A correlation in the spin-1 Ising antiferromagnet in a field on the martini lattice

The infinite martini lattice has sites A, B, C and D in each cell (x,y). The bonds are A–B, A–C, A–D(0,−1), B–C, B–D(−1,0), C–D and their translates, where a bare letter means cell 0. Each site has a spin σ = +1, 0 or −1. The Boltzmann weight has a factor (1/2)^(σᵢσⱼ) for each bond and 4^σᵢ for each site. Bound ⟨σᵢσⱼ⟩ on sites C and D(0,−1), averaged over the lattice's symmetries, in any periodic Gibbs state.

Bounds are rounded outwards (lower ones down, upper ones up), and the gaps between them come from the printed numbers.

Averaging over lattice symmetries keeps a state Gibbs. In a Gibbs state any finite set of free sites has Boltzmann probabilities given its boundary (the Dobrushin–Lanford–Ruelle equations), but the boundary's distribution is unknown. So any quantity's average lies between its least and greatest conditional mean, and terms that average to zero by symmetry may be added to it first. The tables give these conditional means, with one boundary state for each distinct row of means, and in each ⟨X⟩ is the wanted average.

Let site 0 = A be free, with the boundary 1 = B, 2 = C, 3 = D(0,−1). Take X = (σ₁σ₃ + σ₂σ₃)/2, Y = (σ₀σ₁ + σ₀σ₂)/2 and V = σ₁σ₂. By symmetry ⟨Y⟩ = ⟨V⟩.
boundary | odds +:0:− | X | Y | V | X − (5/9)(Y − V) | X + (1/2)(Y − V)
+++ | 1:2:4 | 1 | −3/7 | 1 | 1.794 | 0.286
++0 | 1:1:1 | 0 | 0 | 1 | 0.556 | −0.500
++− | 4:2:1 | −1 | 3/7 | 1 | −0.683 | −1.286
+0+ | 1:1:1 | 1/2 | 0 | 0 | 0.500 | 1/2
+00 | 4:2:1 | 0 | 3/14 | 0 | −0.119 | 0.107
+0− | 16:4:1 | −1/2 | 5/14 | 0 | −44/63 | −0.321
+−+ | 4:2:1 | 0 | 0 | −1 | −0.556 | 1/2
00+ | 4:2:1 | 0 | 0 | 0 | 0 | 0
0−+ | 16:4:1 | −1/2 | −5/14 | 0 | −0.302 | −0.679
0−0 | 64:8:1 | 0 | −63/146 | 0 | 0.240 | −0.216
0−− | 256:16:1 | 1/2 | −85/182 | 0 | 0.759 | 0.266
−−+ | 64:8:1 | −1 | −63/73 | 1 | 0.035 | −1.932
−−0 | 256:16:1 | 0 | −85/91 | 1 | 1.074 | −0.967
−−− | 1024:32:1 | 1 | −0.968 | 1 | 2.093 | 0.016
X − (5/9)(Y − V) is least at +0−, so ⟨X⟩ ≥ −44/63. X + (1/2)(Y − V) is greatest at +0+ and +−+, so ⟨X⟩ ≤ 1/2.

Let sites 0 = D(0,−1) and 1 = A be free, with the boundary 2 = B(1,−1), 3 = C(0,−1), 4 = B, 5 = C. Take X = (σ₀σ₄ + σ₀σ₅)/2, Y = (σ₁σ₄ + σ₁σ₅)/2 and V = σ₄σ₅. By symmetry ⟨Y⟩ = ⟨V⟩.
boundary | X | Y | V | X − (7/22)(Y − V) | X + (13/38)(Y − V)
++++ | 0 | 0 | 1 | 0.318 | −0.342
+++0 | −9/94 | 21/94 | 0 | −0.167 | −0.019
+++− | 0 | 0 | −1 | −0.318 | 0.342
++00 | 0 | 0 | 0 | 0 | 0
++0− | 0.188 | −0.438 | 0 | 0.327 | 0.038
++−− | 153/379 | −0.942 | 1 | 1.022 | −0.261
+0++ | 21/47 | −9/47 | 1 | 0.826 | 0.039
+0+0 | 27/194 | 27/194 | 0 | 0.095 | 0.187
+00− | −0.035 | −0.415 | 0 | 0.097 | −0.177
+0−− | −0.0335 | −0.9198 | 1 | 0.577 | −0.690
+−++ | 105/143 | −45/143 | 1 | 1.153 | 0.285
+−+0 | 171/538 | 39/538 | 0 | 0.295 | 0.343
+−0− | −0.243 | −0.391 | 0 | −0.119 | −0.377
+−−− | −0.457 | −0.897 | 1 | 0.147 | −1.106
0−++ | 441/503 | −0.3757 | 1 | 1.314 | 0.406
0−+0 | 0.4145 | 63/1802 | 0 | 0.403 | 0.426
0−0− | −0.374 | −0.374 | 0 | −0.255 | −0.502
0−−− | −0.7312 | −0.8805 | 1 | −0.133 | −1.375
−−++ | 357/379 | −0.404 | 1 | 1.389 | 0.462
−−+0 | 0.459904 | 0.016732 | 0 | 0.455 | 0.46563
−−0− | −0.44024 | −0.36559 | 0 | −0.32392 | −0.565
−−−− | −0.872 | −0.872 | 1 | −0.276 | −1.512
X − (7/22)(Y − V) is least at −−0−, so ⟨X⟩ ≥ −0.3240. X + (13/38)(Y − V) is greatest at −−+0, so ⟨X⟩ ≤ 0.4657.

Let sites 0 = A and 1 = B be free, with the boundary 2 = C, 3 = D(0,−1), 4 = D(−1,0). Take X = (σ₀σ₄ + σ₁σ₃)/2, Y = (σ₂σ₃ + σ₂σ₄)/2, V = σ₀σ₁ and W = (σ₀σ₂ + σ₁σ₂)/2. By symmetry ⟨X⟩ = ⟨Y⟩ and ⟨V⟩ = ⟨W⟩.
boundary | X | Y | V | W | X − (5/14)(X − Y) − (1/4)(V − W) | X − (6/19)(X − Y) + (1/8)(V − W)
+++ | 0 | 1 | −3/10 | 0 | 0.432 | 0.278
++0 | 21/94 | 1/2 | −15/47 | 6/47 | 0.434 | 0.255
++− | 75/143 | 0 | −51/143 | 30/143 | 0.479 | 0.28805
+00 | 0 | 0 | −15/97 | 27/97 | 0.108 | −0.054
+0− | −39/538 | −1/2 | −15/269 | 105/269 | −0.114 | −0.263
+−− | −0.5443 | −1 | 129/689 | 375/689 | −0.6178 | −0.733
0++ | 27/97 | 0 | −15/97 | 0 | 0.218 | 0.171
0+0 | 171/538 | 0 | −15/269 | 0 | 0.218 | 0.211
0+− | 342/901 | 0 | −15/901 | 0 | 0.248 | 0.258
000 | 0 | 0 | 129/689 | 0 | −0.047 | 0.023
00− | −0.243 | 0 | 0.320 | 0 | −0.236 | −0.126
0−− | −0.7486 | 0 | 0.5259 | 0 | −0.613 | −0.446
−++ | 375/689 | −1 | 129/689 | −0.544 | −0.190 | 0.148
−+0 | 0.391 | −1/2 | 0.320 | −45/71 | −0.166 | 0.229
−+− | 0.220 | 0 | 0.380 | −0.677 | −0.123 | 0.283
−00 | 0 | 0 | 0.526 | −0.749 | −0.319 | 0.159
−0− | −0.3656 | 1/2 | 0.6264 | −0.8058 | −0.415 | 0.087
−−− | −0.872 | 1 | 0.751 | −0.872 | −0.609 | −0.078
X − (5/14)(X − Y) − (1/4)(V − W) is least at +−−, so ⟨X⟩ ≥ −0.6178. X − (6/19)(X − Y) + (1/8)(V − W) is greatest at ++−, so ⟨X⟩ ≤ 0.2881.

Using every such identity gives a linear program for the boundary states' probabilities. Each row below adds one set of free sites, which replaces any that it contains. Gaps are relative to |⟨σᵢσⱼ⟩|, which is 0.163 at the last row's midpoint.
region added | unknowns | ⟨σᵢσⱼ⟩ ≥ | ⟨σᵢσⱼ⟩ ≤ | gap | time
each single site | 28 | −0.127 | 0.335 | 283% | <0.01 s
A, B | 28 | −0.004 | 0.246 | 153% | <0.01 s
D(0,−1), A | 63 | −0.004 | 0.227 | 142% | <0.01 s
A, B, C | 55 | −0.004 | 0.213 | 133% | <0.01 s
D(−1,0), A, B | 91 | 0.101 | 0.205 | 64% | 0.02 s
D(−1,0), A, B, C | 45 | 0.107 | 0.197 | 55% | <0.01 s
D(0,−1), D(−1,0), A, B, C | 135 | 0.126 | 0.185 | 36% | 0.08 s
D(0,−1), A(1,−1), B(1,−1), A, B, C | 378 | 0.153 | 0.172 | 12% | 2 s
D(0,−1), A(1,−1), B(1,−1), C(1,−1), A, B, C | 270 | 0.153 | 0.172 | 12% | 2 s

In row 6, the range is [−0.027, 0.705] from one region and its own symmetries alone, [0.071, 0.209] with identities between single sites and [0.107, 0.197] with those between pairs. The largest shifts, in total variation, that each neighbour alone can cause in a site's distribution sum to as much as 3×3/7 ≈ 1.29, so Dobrushin's criterion does not apply. With the weight (1/2)^(σᵢσⱼ) changed to w^(σᵢσⱼ), row 6 gives [−0.005, 0.312] at w = 1/5, [0.038, 0.250] at w = 1/3, [0.212, 0.236] at w = 2/3 and [0.323, 0.328] at w = 4/5.